Ground state of 3 logarithmic charges on the half-line x > −1 beside 2 fixed charges

3 classical unit charges move on the half-line x > −1, with the pair energy −ln|x − x′|. Each also has the energy U(x) = x − (1/2) ln|x + 1| − 5 ln|x|, from a uniform field, a charge 1/2 fixed at −1 and a charge 5 fixed at 0. Find the lowest energy E₀, and how many charges lie on each side of 0.

Bounds, including the cost of any other n, are rounded outwards (lower ones down, upper ones up). Gaps come from the printed bounds.

With the order fixed, and the number n of charges left of 0, every term is convex, so the energy lies above its tangent plane and a stationary point is that sector's minimum. Following Stieltjes, let y = Π(x − x_i). The force on x_i from the other mobile charges is y″/(2y′), and must equal U′ = 1 − (1/2)/(x + 1) − 5/x. So (x² + x)y″ + (−2x² + 9x + 10)y′ vanishes at all 3 zeros of y, and is a multiple of y. The leading power fixes the factor as −6x + λ, with λ still free.

Moving −6xy to the left leaves a tridiagonal eigenvalue problem for λ:
1 ↦ 6x
x ↦ 4x² + 9x + 10
x² ↦ 2x³ + 20x² + 22x
x³ ↦ 33x³ + 36x²
The leading minors of λ minus this matrix, by the three-term recursion, are
λ
λ² − 9λ − 60
λ³ − 29λ² + 32λ + 1200
λ⁴ − 62λ³ + 917λ² + 792λ − 35280

The last has 4 real roots. Each gives a y with a different n, as isolating its zeros in interval arithmetic shows, so every sector is covered. Σx and E use the unrounded zeros.
λ | Σx | zeros | n | E, at least
−5.543 | 19.271 | 3.486, 6.086, 9.699 | 0 | −14.344155
7.631 | 12.685 | −0.925, 4.937, 8.673 | 1 | −11.7883
22.008 | 5.496 | −0.957, −0.772, 7.226 | 2 | −4.1129
37.904 | −2.452 | −0.971, −0.849, −0.632 | 3 | 8.7366
Each sector attains its E, so −14.344155 ≤ E₀ ≤ −14.344154, with n = 0. Any other n costs at least 2.5 more. For n = 0, y ≈ x³ − 19.27x² + 114.1x − 205.8.

Cluster bounds, for comparison. Averaging over all subsets of m charges, E is 6/(m(m − 1)) times the mean energy of a subset in the weaker field tU, with t = (m − 1)/2. The same equation gives a subset's minimum. The last column is the gap per pair, relative to the unit coupling.
m | t | best positions | minimum | factor | lower bound | gap
2 | 1/2 | 3.876, 8.971 | −5.04776 | 3 | −15.144 | 27%